Bounds on the magnetization curve of the spin-1/2 Heisenberg antiferromagnet on a bond-depleted body-centred cubic lattice, J = (1, 1, 1)

Spins 1/2 sit on an infinite body-centred cubic lattice with 1/6 of its bonds removed. Its 3D cell has three sites (A, B1, B2), and B1(0,0,−1) is B1 shifted by (0,0,−1) cells. Each cell's ten bonds form three symmetry classes:
class 1, J₁ = 1: A–B1, A–B1(0,0,−1), A–B1(0,−1,−1), A–B2, A–B2(0,−1,0), A–B2(0,−1,−1) (making sheets)
class 2, J₂ = 1: B1–B2(1,0,0), B1–B2(1,−1,0), B1–B2(1,0,1) (making sheets)
class 3, J₃ = 1: A–A(1,0,0) (making chains)
H = Σ J Sᵢ·Sⱼ − h Σ Sᶻᵢ counts each bond once, with ħ = 1. Bound the ground-state energy per site e at every h ≥ 0, and the field h* at which all spins become polarized.

Decimal bounds and ranges are rounded outwards (lower ends down, upper ends up). Gaps and the trial energy's size come from the rounded bounds.

Let c₁, c₂, c₃ be the mean of ⟨S·S⟩ over each class, and m that of ⟨Sᶻ⟩, which by site letter is m = (1/3)m(A) + (2/3)m(B). Then e = 2c₁ + c₂ + (1/3)c₃ − hm. A piece with total spin T has Tᶻ ≤ T, so any rising line under its levels, plotted against T, is an operator inequality in Tᶻ. Averaged over the piece's symmetry copies, it holds for these means in any state. S₁, S₂, … are a piece's spins as listed, and a sum of spins shares its letter with its quantum number.

The bond A–B1 has levels −3/4, 1/4 at T = 0, 1, so c₁ ≥ max[−3/4, m(A) + m(B) − 3/4].
The bond B1–B2(1,0,0) likewise gives c₂ ≥ max[−3/4, 2m(B) − 3/4].
The bond A–A(1,0,0) likewise gives c₃ ≥ max[−3/4, 2m(A) − 3/4].
(a) On the six-arm star {A, B1, B2, B1(0,0,−1), B2(0,−1,0), B1(0,−1,−1), B2(0,−1,−1)}, K = S₂+…+S₇ and T = S₁+K give S₁·K = (1/2)T(T+1) − (1/2)K(K+1) − 3/8. Its lowest level for each T is −1, −3/2, −2, 3/2 at T = 1/2, 3/2, 5/2, 7/2, and Tᶻ averages to m(A) + 6m(B). So
  6c₁ ≥ max[−2, (7/2)m(A) + 21m(B) − 43/4].
(b) The six-arm star {B1, A, A(0,0,1), B2(1,0,0), A(0,1,1), B2(1,−1,0), B2(1,0,1)} has the levels of (a), and Tᶻ averages to 3m(A) + 4m(B). So
  3c₁ + 3c₂ ≥ max[−2, (21/2)m(A) + 14m(B) − 43/4].
(c) On the eight-arm star {A, B1, B2, A(1,0,0), A(−1,0,0), B1(0,0,−1), B2(0,−1,0), B1(0,−1,−1), B2(0,−1,−1)}, K = S₂+…+S₉ and T = S₁+K give S₁·K = (1/2)T(T+1) − (1/2)K(K+1) − 3/8. Its lowest level for each T is −1, −3/2, −2, −5/2, 2 at T = 1/2, 3/2, 5/2, 7/2, 9/2, and Tᶻ averages to 3m(A) + 6m(B). So
  6c₁ + 2c₃ ≥ max[−5/2, (27/2)m(A) + 27m(B) − 73/4].
(d) On the complete bipartite graph of 2 + 3 sites {A, B1(−1,0,0), B2, A(−1,0,0), B2(0,−1,0)}, K = S₁+S₂, L = S₃+S₄+S₅ and T = K+L give K·L = (1/2)T(T+1) − (1/2)L(L+1) − (1/2)K(K+1). Its lowest level for each T is −5/2, −1, 3/2 at T = 1/2, 3/2, 5/2, and Tᶻ averages to 2m(A) + 3m(B). So
  3c₁ + 2c₂ + c₃ ≥ max[−5/2, 3m(A) + (9/2)m(B) − 13/4, 5m(A) + (15/2)m(B) − 19/4].

Minimizing e under these, with c₁ ≤ 1/4, c₂ ≤ 1/4, c₃ ≤ 1/4, |m(A)| ≤ 1/2 and |m(B)| ≤ 1/2, gives a broken line:
h | optimal c₁, c₂, c₃ | optimal m(A), m(B) | e ≥
0 to 3 | −1/3, −1/3, −1/4 | 19/144, 5/24 | −13/12 − (79/432)h
3 to 7/2 | −1/3, −1/3, −1/48 | 5/24, 5/24 | −145/144 − (5/24)h
7/2 to 51/11 | −1/3, −3/20, −1/4 | 7/60, 3/10 | −9/10 − (43/180)h
51/11 to 36/7 | −3/13, 5/52, −29/52 | 5/52, 11/26 | −43/78 − (49/156)h
36/7 to 15/2 | −5/22, 5/44, −25/44 | 1/11, 19/44 | −35/66 − (7/22)h
above 15/2 | 1/4, 1/4, 1/4 | 1/2, 1/2 | 5/6 − (1/2)h
As e is concave in h, and its slope is at least −1/2, only the corners need proof, each by a positive combination of the inequalities. For example:
  h = 0: e = (c₁ + c₂) + (1/3)(3c₁ + c₃) ≥ −2/3 − 5/12 = −13/12
  h = 51/11: e = (c₁ − m(A) − m(B)) + (7/11)(c₂ − 2m(B)) + (5/33)(3c₁ + c₃) + (1/11)(6c₁ + 4c₂ + 2c₃ − 6m(A) − 9m(B)) ≥ −3/4 − 21/44 − 25/132 − 13/22 = −265/132
  h = 15/2: e = (8/5)(c₁ − m(A) − m(B)) + (c₂ − 2m(B)) + (1/3)(c₃ − 2m(A)) + (1/30)(12c₁ − 7m(A) − 42m(B)) ≥ −6/5 − 3/4 − 1/4 − 43/60 = −35/12

Trial states give upper bounds. In the cone state the spins have azimuth 0° at A, 180° at B1, 180° at B2, advancing by 180°, 0° and 0° per cell along the axes, and one polar angle θ. So e ≤ −(5/6) sin²θ + (5/6) cos²θ − (1/2)h cos θ, which is least at cos θ = (3/20)h, up to 1.
State 1 has all spins up: c₁ = 1/4, c₂ = 1/4, c₃ = 1/4 and m = 1/2, so e ≤ 5/6 − (1/2)h.

The pieces are added one at a time below. Gaps are relative to 0.833, the size of the trial energy at h = 0. The last column is what the inequalities allow once e is at most the trial energy, before that is rounded.
h | e ≥ from bonds | with (a) | with (b) | with (c) | with (d) | e ≤ | gap | m over its saturated value
0 | −2.500 | −1.667 | −1.250 | −1.084 | −1.084 | −0.833 (cone) | 30% | ≤ 0.51
2 | −2.500 | −1.667 | −1.528 | −1.505 | −1.450 | −0.983 (cone) | 56% | ≤ 0.71
4 | −2.500 | −1.945 | −1.945 | −1.926 | −1.856 | −1.433 (cone) | 51% | 0.17 to 0.85
6 | −2.500 | −2.500 | −2.500 | −2.440 | −2.440 | −2.183 (cone) | 31% | 0.36 to 0.98

Above h = 15/2 the lower bound equals the polarized state's energy, so h* ≤ 15/2. The cone is lower than that state up to h = 20/3. Small tilts εu, with u = 3, −2, −2 on A, B1, B2 and reversed with each step along the first axis, do better. As Σ(uᵢ − uⱼ)² is 150, 48 and 36 by class, they change a cell's energy by ε²/2 times hΣSᵢuᵢ² − ΣJSᵢSⱼ(uᵢ − uⱼ)² = (17/2)h − 117/2, which is negative for h < 117/17. So 6.882 ≤ h* ≤ 7.500.